26 free fermions in a polyomino of 15 squares

A B C D
E F G ·
H I J K
L M N O

A to O are unit squares. Spinless fermions fill the lowest 26 levels λₙ of the continuum −∇² in their union, which has hard walls. Bound each level and the total energy. What would spin change?

Bounds are rounded outwards (lower ones down, upper ones up). Gaps and percentages come from the printed bounds.

With area 15, the Li–Yau bound on the sum is 2π×26²/15 ≥ 283.1. Cutting the region into rectangles, and freeing each side that isn't entirely wall, lowers every level. A rectangle's levels are π² times the sum of (half-waves/length)² along x and y:

piece | size | hard on | levels/π²
ABCEFGHIJLMN | 3×4 | left, bottom, top | (1/6)² + (1/4)² = 13/144; (1/6)² + (1/2)² = 5/18; (1/2)² + (1/4)² = 5/16; (1/2)² + (1/2)² = 1/2; (1/6)² + (3/4)² = 85/144; (5/6)² + (1/4)² = 109/144; (1/2)² + (3/4)² = 13/16; (5/6)² + (1/2)² = 17/18; (1/6)² + 1 = 37/36; (1/2)² + 1 = 5/4; (5/6)² + (3/4)² = 181/144; (7/6)² + (1/4)² = 205/144; (1/6)² + (5/4)² = 229/144; (7/6)² + (1/2)² = 29/18; (5/6)² + 1 = 61/36; (1/2)² + (5/4)² = 29/16; (7/6)² + (3/4)² = 277/144; (5/6)² + (5/4)² = 325/144; (1/6)² + (3/2)² = 41/18; (3/2)² + (1/4)² = 37/16; (7/6)² + 1 = 85/36; (1/2)² + (3/2)² = 5/2; (3/2)² + (1/2)² = 5/2; too high: (3/2)² + (3/4)² = 45/16
D | 1×1 | right, bottom, top | (1/2)² + 1 = 5/4; too high: (3/2)² + 1 = 13/4
KO | 1×2 | right, bottom, top | (1/2)² + (1/2)² = 1/2; (1/2)² + 1 = 5/4; (1/2)² + (3/2)² = 5/2; (3/2)² + (1/2)² = 5/2; too high: (3/2)² + 1 = 13/4

Hard partitions raise every level:

piece | size | levels/π²
ABCEFGHIJLMN | 3×4 | (1/3)² + (1/4)² = 25/144; (1/3)² + (1/2)² = 13/36; (2/3)² + (1/4)² = 73/144; (1/3)² + (3/4)² = 97/144; (2/3)² + (1/2)² = 25/36; (2/3)² + (3/4)² = 145/144; 1 + (1/4)² = 17/16; (1/3)² + 1 = 10/9; 1 + (1/2)² = 5/4; (2/3)² + 1 = 13/9; 1 + (3/4)² = 25/16; (1/3)² + (5/4)² = 241/144; (4/3)² + (1/4)² = 265/144; 1 + 1 = 2; (2/3)² + (5/4)² = 289/144; (4/3)² + (1/2)² = 73/36; (4/3)² + (3/4)² = 337/144; (1/3)² + (3/2)² = 85/36; 1 + (5/4)² = 41/16; (2/3)² + (3/2)² = 97/36; (4/3)² + 1 = 25/9; (5/3)² + (1/4)² = 409/144; (5/3)² + (1/2)² = 109/36; too high: (1/3)² + (7/4)² = 457/144
D | 1×1 | 1 + 1 = 2; too high: 1 + 2² = 5
KO | 1×2 | 1 + (1/2)² = 5/4; 1 + 1 = 2; too high: 1 + (3/2)² = 13/4

Crouzeix–Raviart levels μₙ on triangles of diameter at most h give 1/λₙ ≤ 1/μₙ + (0.1893h)² (Liu). This proves λ₂₈ ≥ 28.8, which lets the Lehmann–Goerisch method turn 27 piecewise polynomial Ritz functions into lower bounds. Level by level, there are four lower bounds and two upper ones:

n | ≥ cut | ≥ enclosing 4×4 box | ≥ Liu | ≥ Lehmann | ≤ Ritz | ≤ partitioned
1 | 0.89 | 1.23 | 1.56 | 1.57188 | 1.57189 | 1.72
2 | 2.74 | 3.08 | 3.22 | 3.23326 | 3.23327 | 3.57
3 | 3.08 | 3.08 | 4.17 | 4.18979 | 4.18981 | 5.01
4 | 4.93 | 4.93 | 5.69 | 5.70612 | 5.70613 | 6.65
5 | 4.93 | 6.16 | 6.45 | 6.48164 | 6.48165 | 6.86
6 | 5.82 | 6.16 | 7.51 | 7.54112 | 7.54113 | 9.94
7 | 7.47 | 8.01 | 9.27 | 9.31666 | 9.31668 | 10.49
8 | 8.01 | 8.01 | 9.97 | 10.03586 | 10.03588 | 10.97
9 | 9.32 | 10.48 | 10.79 | 10.85054 | 10.85056 | 12.34
10 | 10.14 | 10.48 | 11.71 | 11.78334 | 11.78336 | 12.34
11 | 12.33 | 11.10 | 12.56 | 12.63559 | 12.63561 | 14.26
12 | 12.33 | 12.33 | 13.31 | 13.38866 | 13.38868 | 15.43
13 | 12.33 | 12.33 | 15.16 | 15.25060 | 15.25062 | 16.52
14 | 12.40 | 15.42 | 15.94 | 16.04857 | 16.04859 | 18.17
15 | 14.05 | 15.42 | 16.50 | 16.62707 | 16.62709 | 19.74
16 | 15.69 | 16.03 | 17.07 | 17.21145 | 17.21147 | 19.74
17 | 15.90 | 16.03 | 18.99 | 19.16162 | 19.16166 | 19.74
18 | 16.72 | 17.88 | 19.41 | 19.57150 | 19.57157 | 19.81
19 | 17.88 | 17.88 | 19.60 | 19.73920 | 19.73921 | 20.02
20 | 18.98 | 19.73 | 21.64 | 21.84682 | 21.84694 | 23.10
21 | 22.27 | 20.97 | 22.79 | 23.04022 | 23.04033 | 23.31
22 | 22.48 | 20.97 | 23.73 | 23.96576 | 23.96605 | 25.30
23 | 22.82 | 22.82 | 23.99 | 24.26819 | 24.26841 | 26.60
24 | 23.30 | 22.82 | 25.23 | 25.46572 | 25.46640 | 27.42
25 | 24.67 | 24.67 | 25.55 | 25.82360 | 25.82419 | 28.04
26 | 24.67 | 24.67 | 27.26 | 27.56608 | 27.56844 | 29.89

Below, bracketing sums the cut and partitioned columns, and the finer Liu row and the last row sum theirs. The other rows are separate runs. Rows with a polynomial degree use Lehmann–Goerisch and Ritz, on meshes that are plain or graded towards the re-entrant corners. Liu's totals are compared with the last upper bound.

method | size | total ≥ | total ≤ | gap/upper | time
bracketing | 3 and 3 pieces | 346 | 427 | 19% | –
Liu, h = 0.35 | 684 edges | 348.7 | – | 11% | 0.1 s
Liu, h = 0.088 | 11376 edges | 389.0 | – | 0.85% | 2.2 s
degree 2 | 205 functions | no bound, as Ritz value 27 is 29.70 | 406.4 | – | 10 ms
degree 3 | 487 functions | 385.5 | 393.1 | 1.9% | 50 ms
degree 3, graded | 691 functions | 387.8 | 392.9 | 1.3% | 70 ms
degree 5, graded | 2571 functions | 392.3208 | 392.3257 | 0.0012% | 0.2 s

With spin ½, the 26 particles can share orbitals.

up, down | lower | upper | share of the polarized energy
25, 1 | 366.32 | 366.33 | 93%
24, 2 | 343.73 | 343.74 | 88%
23, 3 | 322.46 | 322.47 | 82%
22, 4 | 303.89 | 303.90 | 77%
21, 5 | 286.41 | 286.42 | 73%
20, 6 | 270.91 | 270.92 | 69%
19, 7 | 258.38 | 258.39 | 66%
18, 8 | 248.68 | 248.69 | 63%
17, 9 | 239.96 | 239.97 | 61%
16, 10 | 232.58 | 232.59 | 59%
15, 11 | 228.00 | 228.01 | 58%
14, 12 | 224.76 | 224.77 | 57%
13, 13 | 223.97 | 223.98 | 57%